Whole electrons as constraints: singlet H₃SiB as the B–Si bond stretches, (4e, 5o)

The model geometry, chosen for the singlet, is C3v, with these bond lengths in Å: B–Si 2.13; each Si–H 1.50. Angle: H1–Si–H2 109°. From there B–Si is set to r = 2.13, 4.3, 5.3 and 6.8 Å, the pieces moving rigidly. At each point H is the Coulomb Hamiltonian of 4 electrons in the 5 active orbitals of a ¹A′ CASSCF/cc-pVDZ solution, with 9 inner orbitals (7 a′, 2 a″) kept full. This finite model is defined by its integrals in double precision, and its lower bounds say nothing about the continuum.

The active orbitals are rotated to diagonalize their Löwdin population on one side of the bond, A (B), assigned to A if that exceeds ½, and made natural within each side. At 6.8 Å, A has orbitals 1, 2, 3 and 4 of these (Cs labels):
1 (a′): B 2s
2 (a′): B 2p
3 (a′): B 2p
4 (a″): B 2p
5 (a′): on Si; Si 3p 78%, Si 3s 17%

E(r) is H's lowest singlet eigenvalue, in millihartree (mEh) from −315.260 hartree, and the stretching energy is E(6.8 Å) − E(2.13 Å). Do the density-matrix lower bounds share out fractions of an electron, and what does it buy to forbid that?

Energy bounds are rounded outwards (lower ones down, upper ones up). The gaps and percentages that follow come from the printed numbers, and are rounded up where marked ≤.

⟨H⟩ is linear in the one- and two-electron density matrices (the moments), so its minimum under conditions that every state obeys is a lower bound, here certified in interval arithmetic. The minimizing moments are called the optimum. With annihilators a, occupations n = a†a and their total N, ⟨B†B⟩ ≥ 0 for any linear combination B of monomials aa (D), a†a† (Q) or a†a (G). For aaa (T1) or a†aa (T2), the three-electron terms cancel in ⟨B†B + BB†⟩ ≥ 0. The moments are spin-invariant, and obey the sum rules ⟨X(N − 4)⟩ = ⟨XS_z⟩ = 0 for X = 1 or a†a.

A count K, meaning a sum of occupations with integer coefficients, has integer eigenvalues, so ⟨(K − j)(K − j − 1)⟩ ≥ 0 for every whole j. This cut is linear in the moments. It says that if ⟨K⟩ has the fractional part f, then K's variance is at least f(1 − f), where G only asks for 0.

Full CI gives a numerically exact trial state Ψ, and a stretching energy of 76.114 mEh. Each lower bound below is followed by its gap to the trial energy, as a share of that. N_A counts the active electrons on A, and is listed by its mean and variance (rounded and uncertified).
r | E ≤ | N_A in Ψ | E ≥ by DQG | its N_A | E ≥ by DQG+T1+T2 | its N_A
2.13 Å | 0.304 | 2.943, 0.399 | −1.677 (2.6%) | 2.945, 0.392 | 0.302 (≤ 0.0027%) | 2.943, 0.399
4.3 Å | 72.664 | 2.991, 0.033 | 67.89 (6.3%) | 2.990, 0.031 | 72.660 (0.0053%) | 2.991, 0.033
5.3 Å | 76.001 | 2.999, 0.003 | 70.91 (6.7%) | 2.999, 0.003 | 76.000 (≤ 0.0014%) | 2.999, 0.003
6.8 Å | 76.418 | 3.000, 0.000 | 71.24 (6.8%) | 3.000, 0.000 | 76.417 (≤ 0.0014%) | 3.000, 0.000
At 6.8 Å neither optimum clearly breaks the cut for N_A, but other counts can still be too sharp.

At 6.8 Å, Ψ has the leading weights |21001⟩ 0.946, |01201⟩ 0.027, |01021⟩ 0.027 (digits are occupations), and the mean occupations 1.89, 1.00, 0.05, 0.05, 1.00. The DQG optimum has 1.86, 0.98, 0.08, 0.08, 1.00. A search over coefficients 0 and ±1 now adds, at first one at a time, cuts that are violated by over 0.001 (n with no arrow counts both spins). Each line describes the optimum under the cuts above it, only the first few are shown, and a sum marked ≈ was taken before rounding. From DQG, each line's cut is the best of up to six tried.

From DQG, where E ≥ 71.24:
K = n₁↑ + n₂↓ + n₃↓ + n₄↓ + n₅↓ − n₁↓ − n₂↑ − n₃↑ − n₄↑ has the mean 0.500 and the variance 0.169, below 0.500×0.500 = 0.250 (in Ψ, 0.500 and 0.250). Imposing ⟨K(K − 1)⟩ ≥ 0 gives E ≥ 74.555, with 64% of the gap closed.
K = n₁↑ + n₅ has the mean 1.939 and the variance 0.046, below 0.939×0.061 = 0.057 (in Ψ, 1.946 and 0.051). Imposing ⟨(K − 1)(K − 2)⟩ ≥ 0 gives E ≥ 74.756, with 68% of the gap closed so far.
K = n₁↓ + n₂↓ + n₃↑ + n₄↑ has the mean 1.500 and the variance 0.234, below 0.500×0.500 = 0.250 (in Ψ, 1.500 and 0.250). Imposing ⟨(K − 1)(K − 2)⟩ ≥ 0 gives E ≥ 74.844, with 70% of the gap closed so far.
K = n₁↑ + n₃↓ + n₄↑ − n₅ has the mean 0.0114 and the variance 0.0072, below 0.0114×0.9886 = 0.0113 (in Ψ, 0.0000 and 0.0001). Imposing ⟨K(K − 1)⟩ ≥ 0 gives E ≥ 74.960, with 72% of the gap closed so far.

At 4.3 Å, the orbitals are 1 [B 2s, a′], 2 [B 2p, a′], 3 [B 2p, a′], 4 [B 2p, a″] and 5 [on Si, a′], with the first 4 on A. Ψ has the leading weights |21001⟩ 0.914, |01201⟩ 0.026, |01021⟩ 0.026, |20002⟩ 0.019, and the mean occupations 1.89, 0.99, 0.05, 0.05, 1.01. The DQG optimum has 1.85, 0.96, 0.09, 0.09, 1.01.

From DQG, where E ≥ 67.89:
K = n₁↑ + n₅↑ − n₁↓ has the mean 0.926 + 0.505 − 0.926 ≈ 0.505 and, from its terms' variances and covariances, the variance 0.068 + 0.250 + 0.068 + 2(−0.013 − 0.066 − 0.008) ≈ 0.214, below 0.505×0.495 = 0.250 (in Ψ, 0.505 and 0.251). Imposing ⟨K(K − 1)⟩ ≥ 0 gives E ≥ 69.62, with 36% of the gap closed.
K = n₂↑ + n₅↑ − n₂↓ has the mean 0.506 and the variance 0.237, below 0.506×0.494 = 0.250 (in Ψ, 0.505 and 0.251). Imposing ⟨K(K − 1)⟩ ≥ 0 gives E ≥ 69.69, with 38% of the gap closed so far.
K = n₃↑ + n₅↑ − n₃↓ has the mean 0.5061 and the variance 0.2450, below 0.5061×0.4939 = 0.2500 (in Ψ, 0.5046 and 0.2500). Imposing ⟨K(K − 1)⟩ ≥ 0 gains next to nothing.
K = n₄↑ + n₅↑ − n₄↓ has the mean 0.5061 and the variance 0.2407, below 0.5061×0.4939 = 0.2500 (in Ψ, 0.5046 and 0.2500). Imposing ⟨K(K − 1)⟩ ≥ 0 gives E ≥ 70.00, with 44% of the gap closed so far.

The lower bounds after up to 25 such cuts each (at most 12 a round), with the share of each gap that the cut for N_A alone closes, and that all of them close (– if the search found none violated by over 0.001 at the start, or there was no gap):
r | DQG and cuts | N_A alone | all cuts | DQG+T1+T2 and cuts | N_A alone | all cuts
2.13 Å | −1.628 (2.5%) | – | 2.5% | 0.302 (≤ 0.0027%) | – | –
4.3 Å | 70.00 (3.5%) | – | 44% | 72.660 (0.0053%) | – | –
5.3 Å | 74.577 (1.9%) | – | 72% | 76.000 (≤ 0.0014%) | – | –
6.8 Å | 75.336 (1.4%) | – | 79% | 76.417 (≤ 0.0014%) | – | –

At 6.8 Å, DQG with cuts (3.6 s, the whole search included) is still looser than DQG+T1+T2 without (0.3 s). In this orbital space the stretching energy is at least 71.24 − 0.304 = 70.936 mEh by DQG, and at least 76.417 − 0.304 = 76.113 by DQG+T1+T2.